Second-order perturbation theory made rigorous: a lower bound on the ⁴S° energy of Sr³⁵⁺

In Sr³⁵⁺, N = 3 electrons move around a fixed nucleus of charge Z = 38. In atomic units their nonrelativistic Hamiltonian is H = Σ h_i + Σ 1/r_ij, with h = −½∇² − Z/r and the second sum over the 3 pairs. We bound E, the lowest energy with total spin S = 3/2, orbital angular momentum L = 0 and odd parity, in the continuum and not just in a basis set. H conserves those and the z components of S and L, so we fix them all. States and levels of H always mean those of this sector. Working is shown rounded, but the final bounds have been verified in interval arithmetic from the exact integrals. Bounds on E are rounded outwards, and the windows between them come from the printed numbers. Some other working uses unrounded values, so its last digits may not match, and a number printed as zero may only be small.

Shells and pairs
The levels of h are −Z²/2n², which is −722 for the K shell (1s) and −180.5 for the L shell (2s and 2p). Call everything orthogonal to them external, or X. There h ≥ −Z²/18 = −80.22. With any K electron, the other two would need L = 0 and odd parity, which two electrons can't have. The lowest occupation of the shells is L³, with a one-electron energy of −(3/8)Z² = −541.5. Its only ⁴S° term comes from the configuration 2p³. Call it Φ. Here are the hydrogenic pair states ψ, with the mean number of pairs that Φ has in each. The last column is the squared norm of the part of ψ/r₁₂ in which both electrons are external.
pair | number | ⟨r₁₂⟩ | ⟨1/r₁₂⟩ | both external
2s2p ³P° | 0 | 0.2344 | 5.047 | –
2p² ³P | 3 | 0.1900 | 6.234 | 5.21

The upper bound
Summed over the pairs, the repulsion is 3·6.234 = 18.70, so the hydrogenic state has the energy −522.80. With Z − q in place of Z in its orbitals, it has −(3/8)(Z² − q²) + 0.4922(Z − q). That is least at q = 0.656, and gives E ≤ −522.95.

Floors under the other states
Bazley's inequality says that 1/r₁₂ ≥ Π(Π r₁₂ Π)⁻¹Π for any projector Π on pair states. Take Π to project on the LL pair states. The resulting Hamiltonian conserves the occupation of the shells. A pair within Π keeps a repulsion of 1/⟨r₁₂⟩. All other pairs keep nothing.

Each other occupation that occurs in the sector has a floor under its energy.
occupation | one-electron energy ≥ | lowest term | repulsion kept | floor
L²X | −441.22 | 2s 2p ³P° | 4.27 | −436.96
LX² | −340.94 | – | 0 | −340.94
The only remaining occupation that symmetry doesn't rule out is X³, with a floor of −240.67.
Φ itself keeps a repulsion of 15.79, for an energy of −525.71. So far, then, E ≥ −525.71.

Treating Φ exactly
We needn't give up any repulsion in Φ. Let μ = ⟨Φ|H|Φ⟩ = −522.80, and let R = (H − μ)Φ be the residual. Divide the states orthogonal to Φ into parts, such that H is at least the operator that equals μ + g_c on part c, and let w_c be the squared norm of R in that part. For a state aΦ + Σ χ_c, completing the square in each χ_c gives
⟨H − μ + x⟩ ≥ x|a|² + Σ [2 Re(a⟨χ_c|R⟩) + (x + g_c)|χ_c|²] ≥ [x − Σ w_c/(x + g_c)]|a|².
So E ≥ μ − x whenever every x + g_c is positive and x ≥ Σ w_c/(x + g_c). This is the Feshbach–Schur, or Löwdin, bound. Each gap g_c is a floor less μ.

Since Φ is an eigenstate of Σ h_i, R is just the part of (Σ 1/r_ij)Φ that is orthogonal to Φ. Its weight in L²X can be estimated from the spherical mean Y(r) of the potential that an outer electron feels from the others. The external part of Y times its orbital has a squared norm of ⟨Y²⟩ less the part within K and L, which is 200.4 − 190.6 = 9.79 for 2p. That adds up to 29.4 over the outer electrons, and with exchange and the other moves it is 24.3. Its whole squared norm is the variance σ² = 40.0, and the lowest gap is g = 85.84. Temple's inequality would give x = σ²/g = 0.466. Our inequality with a single part needs x(x + 85.84) = 40.0, or x = 0.463. But not all of R lies at the lowest floor. With one part for each occupation, x = 0.37:
part | weight w | gap g | w/(x + g)
L²X | 24.3 | 85.84 | 0.28
LX² | 15.6 | 181.9 | 0.09

Step 1
We can divide a part further by the hydrogenic shell n of its external electrons, counting the continuum as n = ∞. Beyond shell n, each has h ≥ −Z²/2(n + 1)². At each step we try separating the next shell wherever we can, as far as n = 4 for one external electron and n = 3 for two.

The Hamiltonian H′ behind the floors discards D = H − H′ ≥ 0, whose mean in Φ is Δ = 18.70 − 15.79 = 2.91. With P = |Φ⟩⟨Φ|, our bound amounts to dropping (1 − P)D(1 − P). If we drop (1 − τP)D(1 − τP) instead, R is multiplied by τ, and Φ loses (1 − τ)²Δ. Writing s = Σ w_c/(x + g_c), the condition becomes x ≥ (1 − τ)²Δ + τ²s, which at the best τ is x ≥ sΔ/(s + Δ).

try | x falls by
separate n = 3 in L²X | 0.05
separate n = 3 in LX² | 0.02
use the discarded repulsion | 0.04
So we separate n = 3 in L²X. Then x = 0.32, with:
part | weight w | gap g | w/(x + g)
L²X with n = 3 for X | 10.9 | 85.84 | 0.13
L²X with n ≥ 4 for X | 13.5 | 120.9 | 0.11

Step 2
The floors don't need any repulsion in Φ. So where Π would put a pair's electron back in the L shell to make L³, we can instead project on pairs with that electron in shell n = 3. The largest eigenvalue of r₁₂ is under 16.81/Z with an L partner, so that shell's floor in L²X rises by 38(2/16.81) = 4.52. But Φ then keeps no repulsion, so Δ grows to 18.70.

try | x falls by
separate n = 4 in L²X | 0.01
separate n = 3 in LX² | 0.02
let the n = 3 electron of L²X feel the repulsion | 0.01
use the discarded repulsion | 0.03
So we use the discarded repulsion. Then x = 0.29, with s = 0.32.

Step 3
try | x falls by
separate n = 4 in L²X | 0.01
separate n = 3 in LX² | 0.01
let the n = 3 electron of L²X feel the repulsion | −0.02
We keep a try only if it lowers x by at least 0.02, before rounding. Here none does, so we stop.

The proof
Take x = 0.30. The lowest gap of any state is 85.84, so every x + g_c is positive, and Σ w_c/(x + g_c) = 10.887/86.141 + 13.455/121.24 + 15.627/182.15 = 0.323. With Δ = 2.911, that makes sΔ/(s + Δ) = 0.291 ≤ x. So E ≥ μ − 0.30, with μ ≥ −522.80.

Result
−523.10 ≤ E ≤ −522.95. The window of 0.15 is 0.80% of the hydrogenic state's repulsion, where Bazley's inequality alone left 2.76.